Electrons at fillings 1/5, 2/5 and 2/3 of the n = 2 Landau level, above a metal gate

Spin-polarized electrons on the infinite plane are confined to the n = 2 Landau level, with ν particles per flux quantum. Lengths are in magnetic lengths ℓ, and energies in e²/ℓ. A metal plane at distance 0.8 gives each charge an opposite image. The pair potential is v(r) = 1/r − 1/√(r² + 2.56), with transform v̂(k) = 2π(1 − exp(−1.6k))/k. The level's form factor is F = 1 − x + (1/8)x², with x = k². We bound ε, the least interaction energy per particle less the uniform mean field, in this projected model.

Bounds are rounded outwards: lower ones and their terms down, and upper ones (the trial states' energies) up. Gaps and percentages come from the printed numbers.

The guiding centres Rⱼ have a structure factor s = ⟨|Σⱼ exp(ik·Rⱼ)|²⟩/N ≥ 0, averaged over angles and without the mean density's peak. Write x = k² and [f] = ∫s f exp(−x/2) dx. A particle has on average aₘ = 2ν − 2(−1)ᵐ + [Lₘ] ≥ 0 partners of relative angular momentum m, with Laguerre's Lₘ(x). The statistics make aₘ = 0 for even m. Pairs of holes can't be negative in number either, so aₘ ≥ 8 − 4/ν for odd m. With U = (1 − x + (1/8)x²)² v̂/(4π), ε = ε₀ + [U]/2, where ε₀ = −½∫U exp(−x/2) dx = −0.23217, rounded down. Since s ≥ 0, any W ≤ U has [W] ≤ [U]. A certificate is a W whose moment the constraints bound from below. Interval arithmetic proves each inequality for all x > 0.

Those are the pair constraints. For three-fermion operators O, ⟨O†O + OO†⟩ ≥ 0 gives matrix conditions on the same unknowns. T2 is for a pair with odd m and a hole with angular momentum j about it, up to some m + j. Its diagonal is aₘ/4 + [ψ] ≥ 1, where ψ = 2(i!/(i + l)!) xˡ Lᵢ⁽ˡ⁾(x)² exp(−x/2), i = min(m, j) and l = |m − j|. T1 is for three particles, up to some total angular momentum, and starts with 3a₁ + a₃ ≥ 16 − 16/(3ν).

ν = 1/5. Use T2 for m = 3 and j = 2, with ψ = (2/3)x(3 − 3x + (1/2)x²)² exp(−x/2). The optimum with pair constraints alone violates it, with a₃/4 + [ψ] = 0.983.
W = 0.0828L₀ + 0.0404L₂ + 0.0225L₃ + 0.0664L₄ + 0.011L₅ + 0.0192ψ = 0.2231 − 0.4689x + 0.6163x²/2 − 0.3981x³/6 + 0.1214x⁴/24 − 0.011x⁵/120 + 0.0192ψ ≤ U

x | 0.5 | 1.2 | 2 | 3.9 | 6.5 | 10 | 15
U | 0.1352 | 0.0002 | 0.0792 | 0.2418 | 0.0092 | 1.925 | 25.70
W | 0.0709 | −0.0001 | 0.0745 | 0.2416 | 0.0081 | 1.872 | 25.59

So [W] = 0.3314 − 0.4462ν + 0.0177a₃ + 0.011a₅ + 0.0192(a₃/4 + [ψ] − 1), and ε ≥ −0.23217 + 0.12108 = −0.11109.

ν = 2/5. Use T2 for m = 1 and j = 1, with ψ = 2(1 − x)² exp(−x/2). The optimum with pair constraints alone violates it, with a₁/4 + [ψ] = 0.777.
W = 0.0529L₀ + 0.0134L₁ + 0.0324L₂ + 0.0539L₄ + 0.0071L₅ + 0.0536ψ = 0.1597 − 0.3293x + 0.4268x²/2 − 0.2866x³/6 + 0.0894x⁴/24 − 0.0071x⁵/120 + 0.0536ψ ≤ U

x | 0.5 | 1.3 | 2 | 4 | 5.9 | 10 | 14.8
U | 0.1352 | 0.0029 | 0.0792 | 0.2398 | 0.0607 | 1.925 | 23.92
W | 0.0635 | 0.0028 | 0.0697 | 0.2234 | 0.0604 | 1.832 | 23.90

So [W] = 0.291 − 0.3194ν + 0.0071a₅ + 0.0536(a₁/4 + [ψ] − 1), and ε ≥ −0.23217 + 0.08162 = −0.15055.

ν = 2/3. Use T2 for m = 1 and j = 1, with ψ = 2(1 − x)² exp(−x/2). The optimum with pair constraints alone violates it, with a₁/4 + [ψ] = 0.958.
W = 0.0531L₀ + 0.013575L₁ + 0.0325L₂ + 0.0541L₄ + 0.0074L₅ + 0.0543ψ = 0.160675 − 0.331975x + 0.4311x²/2 − 0.2904x³/6 + 0.0911x⁴/24 − 0.0074x⁵/120 + 0.0543ψ ≤ U

x | 0.5 | 1.3 | 2 | 4 | 5.9 | 10 | 14.3
U | 0.1352 | 0.0029 | 0.0792 | 0.2398 | 0.0607 | 1.925 | 19.83
W | 0.0639 | 0.0028 | 0.0704 | 0.2248 | 0.0601 | 1.847 | 19.83

So [W] ≥ 0.09231 + 0.0074(a₅ − 2) + 0.0543(a₁/4 + [ψ] − 1), and ε ≥ −0.23217 + 0.04615 = −0.18602.

Upper bounds come from Hartree–Fock states. Uniform occupation gives νε₀, and each density wave adds its direct energy less its exchange.

State | ν = 1/5 | ν = 2/5 | ν = 2/3
uniform occupation | −0.0464 | −0.0928 | −0.1547
stripes | −0.0850 (period 5.9) | −0.1301 (period 6.1) | −0.1743 (period 6.1)
triangular Wigner crystal | −0.0916 | −0.1100 | −0.1657 (of holes)
triangular crystal of 2-particle bubbles | −0.0880 | −0.1276 | −0.1764 (of holes)
triangular crystal of 3-particle bubbles | −0.0612 | −0.1312 | −0.1746 (of holes)
triangular crystal of 4-particle bubbles | – | −0.1237 | −0.1672 (of holes)

Optimized lower bounds follow, first from the pair constraints up to a given m, and last with one group of them left out.

Constraints | ν = 1/5 | ν = 2/5 | ν = 2/3 | Time
s ≥ 0 alone | −0.2322 | −0.2322 | −0.2322 | –
m ≤ 1 | −0.2322 | −0.2322 | −0.2322 | 0.1 s
m ≤ 3 | −0.2322 | −0.2322 | −0.2322 | 0.1 s
m ≤ 5 | −0.1148 | −0.1558 | −0.1877 | 0.05 s
m ≤ 7 | −0.1078 | −0.1555 | −0.1865 | 0.1 s
m ≤ 11 | −0.1078 | −0.1551 | −0.1862 | 0.1 s
m ≤ 15 | −0.1076 | −0.1551 | −0.1862 | 0.1 s
m ≤ 19 | −0.1075 | −0.1551 | −0.1862 | 0.1 s
pairs and T1 to 15 | −0.1075 | −0.1496 | −0.1862 | 0.3 s
pairs and T2 to 4 | −0.1075 | −0.1493 | −0.1852 | 0.2 s
pairs and T2 to 10 | −0.1066 | −0.1466 | −0.1839 | 0.8 s
pairs and T1 to 15 and T2 to 16 | −0.1059 | −0.1436 | −0.1830 | 1.1 s
m ≤ 19 without the statistics' zeros | −0.1075 | −0.1552 | −0.1865 | –
m ≤ 19 without aₘ ≥ 0 | −0.1332 | −0.1580 | −0.1862 | –
m ≤ 19 without hole pairs | – | – | −0.1910 | –

With gaps relative to the best trial state's gain over uniform occupation:
At ν = 1/5, −0.1059 ≤ ε ≤ −0.0916 (32%); T1 and T2 close 10% of the gap that pairs leave.
At ν = 2/5, −0.1436 ≤ ε ≤ −0.1312 (32%); T1 and T2 close 48% of the gap that pairs leave.
At ν = 2/3, −0.1830 ≤ ε ≤ −0.1764 (30%); T1 and T2 close 33% of the gap that pairs leave.

The first amplitudes at the relaxations' optima are uncertified, and 0 means under 0.0005.

m | 1 | 3 | 5 | 7
pseudopotential Vₘ | 0.0755 | 0.0704 | 0.0474 | 0.0194
ν = 1/5: aₘ with pair constraints | 0.07 | 0 | 0 | 0
with T1 and T2 | 0.14 | 0 | 0 | 0.77
in the best trial state | 0.01 | 0.17 | 0.70 | 1.39
ν = 2/5: aₘ with pair constraints | 1.69 | 0 | 0 | 4.52
with T1 and T2 | 1.48 | 0.60 | 0.45 | 2.97
in the best trial state | 1.54 | 0.87 | 1.00 | 1.50
ν = 2/3: aₘ with pair constraints | 2.60 | 2.00 | 2.00 | 2.99
with T1 and T2 | 2.60 | 2.11 | 2.03 | 3.43
in the best trial state | 2.52 | 2.19 | 2.54 | 2.81